Two-electron density-matrix bounds for HSP⁻, (7e, 6o)

The model geometry is Cs, with these bond lengths in Å: P–S 2.10; S–H 1.39. Angle: H–S–P 109°. H is the Coulomb Hamiltonian of 7 electrons in the 6 natural orbitals of a ²A″ CASSCF/cc-pVDZ solution, with 13 inner orbitals (10 a′, 3 a″) kept full. This finite model is defined by its integrals in double precision, and its lower bounds say nothing about the continuum.

Orbitals (Cs labels; main atomic weights):
1 (a′): σ(P–S); S 3p 43%, P 3s 42%
2 (a′): mixed; P 3s 44%, P 3p 29%
3 (a′): σ(S–H); S 3p 47%, H 1s 46%
4 (a″): P 3pπ
5 (a′): σ*(P–S, S–H); H 1s 33%, S 3p 26%, P 3p 21%
6 (a′): σ*(P–S, S–H); P 3p 33%, S 3p 32%, non-valence 15%

The determinant Φ with occupations |222100⟩ and unpaired spins up lies at −738.8269 hartree. E is H's lowest doublet eigenvalue, in millihartree (mEh) from there, and −E will be called the correlation energy. How closely does each positivity condition bound E, and what does it forbid?

Energy bounds are rounded outwards (lower ones down, upper ones up). The gaps and percentages that follow come from the printed numbers, and are rounded down where marked ≥.

⟨H⟩ is linear in the one- and two-electron density matrices (the moments), so its minimum under conditions that every state obeys is a lower bound, here certified in interval arithmetic. The minimizing moments are called the optimum. With annihilators a, occupations n = a†a and their total N, ⟨B†B⟩ ≥ 0 for any linear combination B of monomials aa (D), a†a† (Q) or a†a (G). For aaa (T1) or a†aa (T2), the three-electron terms cancel in ⟨B†B + BB†⟩ ≥ 0. With S_z = S = 1/2, the sum rules are ⟨X(N↑ − 4)⟩ = ⟨X(N↓ − 3)⟩ = ⟨XS₊⟩ = 0 for X = 1 or a†a. They fix 6 ↑↑, 12 ↑↓ and 3 ↓↓ electron pairs, and 1, 6 and 3 hole pairs. The 578 distinct moments fill blocks of these sizes.
operators | A′ | A″
D, Q, ΔS_z = 0 | 26 | 10
D, Q, ΔS_z = ±1 | 10 | 5
G, ΔS_z = 0 | 52 | 20
G, ΔS_z = ±1 | 26 | 10
T1, ΔS_z = ±1/2 | 55 | 35
T1, ΔS_z = ±3/2 | 10 | 10
T2, ΔS_z = ±1/2 | 195 | 111
T2, ΔS_z = ±3/2 | 55 | 35

H couples Φ by V = 95 mEh to a function with occupations |220120⟩ that lies Δ = 1226 above it, so those two alone reach about Δ/2 − √(V² + Δ²/4) = −7.3. Full CI (95 ²A″ functions) gives a state Ψ with the leading weights |222100⟩ 0.973, |220120⟩ 0.0059, |220111⟩ 0.0044, |202111⟩ 0.0030, |202102⟩ 0.0020, |202120⟩ 0.0020 and occupations 1.995, 1.981, 1.974, 1.000, 0.028, 0.022. Ψ proves E ≤ −30.8068 and is numerically exact, so a lower bound's gap to that is its own slack. Among cheaper upper bounds, CISD (52 functions) gives −30.37 and CISDT (86 functions) gives −30.53, with excitations counted by orbital occupations.

In the ladder, Pauli caps each spin orbital at one electron. An eigenvalue is the least value of a condition's mean square over B with coefficients of norm 1, and the last column has those below −10⁻⁵ of the next two conditions, at each optimum.
conditions | E ≥ | gap | gap over −E | seconds | eigenvalues
D | −2639 | 2608.1932 | 8466% | 0.2 | Q −2.5, G −8.8
D+Pauli | −1639 | 1608.1932 | 5220% | 0.2 | Q −1.0, G −3.8
DQ | −56.2 | 25.3932 | 82% | 0.3 | G −0.12, T1 −0.054
DG | −35.01 | 4.2032 | 14% | 0.3 | Q −0.015, T1 −0.014
DQG | −31.738 | 0.9312 | 3.0% | 0.5 | T1 −0.0017, T2 −0.0024
DQG+T1 | −30.9784 | 0.1716 | 0.56% | 0.8 | T2 −0.00043
DQG+T2 | −30.8093 | 0.0025 | 0.0081% | 3.4 | –
DQG+T1+T2 | −30.8093 | 0.0025 | 0.0081% | 4.1 | –

D alone lets orbital 3 [σ(S–H)] hold 3.21 electrons, and Pauli closes 38% of the D gap.

The D+Pauli optimum violates Q, for example on orbital 3 [σ(S–H)]. For B = a†₃↑a†₃↓, B†B = (1−n₃↑)(1−n₃↓) = 1 − n₃↑ − n₃↓ + n₃↑n₃↓ has the mean 0.012 in Ψ, but −0.875 in that optimum. In all, Q closes 98% of the D+Pauli gap. Imposing this inequality alone gives E ≥ −1475, or 10% of the gain from Q.

The DQ optimum violates G, for example on orbitals 5, 6 [σ*(P–S, S–H)]. Take B₁ = a†₆↑a₅↓ and B₂ = a†₅↑a₆↓.
rounded mean of | Ψ | DQ
B₁†B₁ = n₅↓(1−n₆↑) = n₅↓ − n₅↓n₆↑ | 0.009 | −0.004
B₂†B₂ = (1−n₅↑)n₆↓ = n₆↓ − n₅↑n₆↓ | 0.005 | −0.004
B₁†B₂ = a†₅↓a₆↑a†₅↑a₆↓ = −a†₅↑a†₅↓a₆↓a₆↑ | −0.005 | −0.011
The last column's −0.004 for B₁ is already impossible, and the cross term makes it worse. For B = B₁ + B₂, ⟨B†B⟩ = −0.004 − 0.004 − 2×0.011 = −0.030, against 0.004 in Ψ. In all, G closes 96% of the DQ gap. Imposing this 2×2 block alone gives E ≥ −55.0, or 4.9% of the gain from G. All of G on these 2 orbitals gives E ≥ −53.7, or 10% of that gain.

The DG optimum violates Q, for example on orbitals 2 [mixed] and 5, 6 [σ*(P–S, S–H)]. Take B₁ = a†₂↑a†₆↑ and B₂ = a†₂↑a†₅↑.
rounded mean of | Ψ | DG
B₁†B₁ = (1−n₂↑)(1−n₆↑) = 1 − n₂↑ − n₆↑ + n₂↑n₆↑ | 0.0041 | 0.0027
B₂†B₂ = (1−n₂↑)(1−n₅↑) = 1 − n₂↑ − n₅↑ + n₂↑n₅↑ | 0.0042 | 0.0015
B₁†B₂ = −(1 − n₂↑)a†₅↑a₆↑ | −0.0039 | −0.0041
In the last column the cross term's size exceeds the Cauchy–Schwarz limit √(0.0027×0.0015) = 0.0020. For B = B₁ + B₂, ⟨B†B⟩ = 0.0027 + 0.0015 − 2×0.0041 = −0.0040, against 0.0005 in Ψ. In all, Q closes 78% of the DG gap. Imposing this 2×2 block alone gives E ≥ −34.82, or 5.8% of the gain from Q. All of Q on these 3 orbitals gives E ≥ −34.79, or 6.7% of that gain.

The DQG optimum violates T1, for example on orbitals 3 [σ(S–H)] and 4 [P 3pπ]. For B = a₄↓a₄↑a₃↑ (braces are anticommutators), {B†, B} = n₃↑n₄↑n₄↓ + (1−n₃↑)(1−n₄↑)(1−n₄↓) = 1 − n₃↑ − n₄↑ − n₄↓ + n₃↑n₄↑ + n₃↑n₄↓ + n₄↑n₄↓ has the rounded mean 0.0000 in Ψ, but −0.0004 in that optimum. In all, T1 closes 82% of the DQG gap. Imposing this inequality alone gains next to nothing. All of T1 on these 2 orbitals gains next to nothing.

The DQG optimum violates T2, for example on orbitals 4 [P 3pπ] and 5, 6 [σ*(P–S, S–H)]. Take B₁ = a†₆↑a₄↓a₄↑ and B₂ = a†₅↑a₄↓a₄↑.
rounded mean of | Ψ | DQG
{B₁†, B₁} = n₄↑n₄↓(1−n₆↑) + (1−n₄↑)(1−n₄↓)n₆↑ = n₆↑ + n₄↑n₄↓ − n₄↑n₆↑ − n₄↓n₆↑ | 0.0000 | 0.0000
{B₂†, B₂} = n₄↑n₄↓(1−n₅↑) + (1−n₄↑)(1−n₄↓)n₅↑ | 0.0000 | −0.0002
{B₁†, B₂} = −[n₄↑n₄↓ − (1−n₄↑)(1−n₄↓)]a†₅↑a₆↑ = (1 − n₄↑ − n₄↓)a†₅↑a₆↑ | 0.0000 | 0.0006
The last column's −0.0002 for B₂ is already impossible, and the cross term makes it worse. For B = B₁ − B₂, ⟨B†B + BB†⟩ = 0.0000 − 0.0002 − 2×0.0006 = −0.0014, against 0.0000 in Ψ. In all, T2 closes 99.7% of the DQG gap. Imposing this 2×2 block alone gives E ≥ −31.735, or 0.3% of the gain from T2. All of T2 on these 3 orbitals gives E ≥ −31.732, or 0.6% of that gain.

The DQG+T1 optimum violates T2, for example on orbitals 2 [mixed], 3 [σ(S–H)] and 4 [P 3pπ]. Take B₁ = a†₂↑a₄↓a₄↑ and B₂ = a†₃↑a₄↓a₄↑.
rounded mean of | Ψ | DQG+T1
{B₁†, B₁} = (1−n₂↑)n₄↑n₄↓ + n₂↑(1−n₄↑)(1−n₄↓) = n₂↑ − n₂↑n₄↑ − n₂↑n₄↓ + n₄↑n₄↓ | 0.00000 | 0.00004
{B₂†, B₂} = (1−n₃↑)n₄↑n₄↓ + n₃↑(1−n₄↑)(1−n₄↓) | 0.00000 | 0.00001
{B₁†, B₂} = −[n₄↑n₄↓ − (1−n₄↑)(1−n₄↓)]a†₃↑a₂↑ = (1 − n₄↑ − n₄↓)a†₃↑a₂↑ | 0.00000 | −0.00009
In the last column the cross term's size exceeds the Cauchy–Schwarz limit √(0.00004×0.00001) = 0.00002. For B = B₁ + B₂, ⟨B†B + BB†⟩ = 0.00004 + 0.00001 − 2×0.00009 = −0.00013, against 0.00000 in Ψ. In all, T2 closes 99% of the DQG+T1 gap. Imposing this 2×2 block alone gives E ≥ −30.9782, or 0.1% of the gain from T2. All of T2 on these 3 orbitals gives E ≥ −30.9782, or 0.1% of that gain.

The optima's moments, here and above, are uncertified. In this selection, n with no arrow counts both spins, and S is an orbital's spin.
rounded mean of | Ψ | DQG+T1+T2 | DQG+T1 | DQG | DQ
n₁ | 1.995 | 1.995 | 1.994 | 1.994 | 1.982
n₂ | 1.981 | 1.981 | 1.981 | 1.980 | 1.953
n₃ | 1.974 | 1.974 | 1.974 | 1.974 | 1.951
n₄ | 1.000 | 1.000 | 1.000 | 1.001 | 1.013
n₅ | 0.028 | 0.028 | 0.029 | 0.028 | 0.051
n₆ | 0.022 | 0.022 | 0.022 | 0.024 | 0.050
a†₅↑a†₅↓a₃↓a₃↑ | −0.076 | −0.076 | −0.076 | −0.075 | −0.095
a†₆↑a†₆↓a₂↓a₂↑ | −0.045 | −0.045 | −0.045 | −0.047 | −0.070
a†₅↑a†₅↓a₂↓a₂↑ | −0.044 | −0.044 | −0.045 | −0.049 | −0.091
S₅·S₆ | −0.007 | −0.007 | −0.006 | −0.005 | −0.001

So −30.8093 ≤ E ≤ −30.8068. CISD provably holds at least 30.37/31.738 ≥ 95.6% of the correlation energy by DQG, and 30.37/30.8093 ≥ 98.5% by DQG+T1+T2.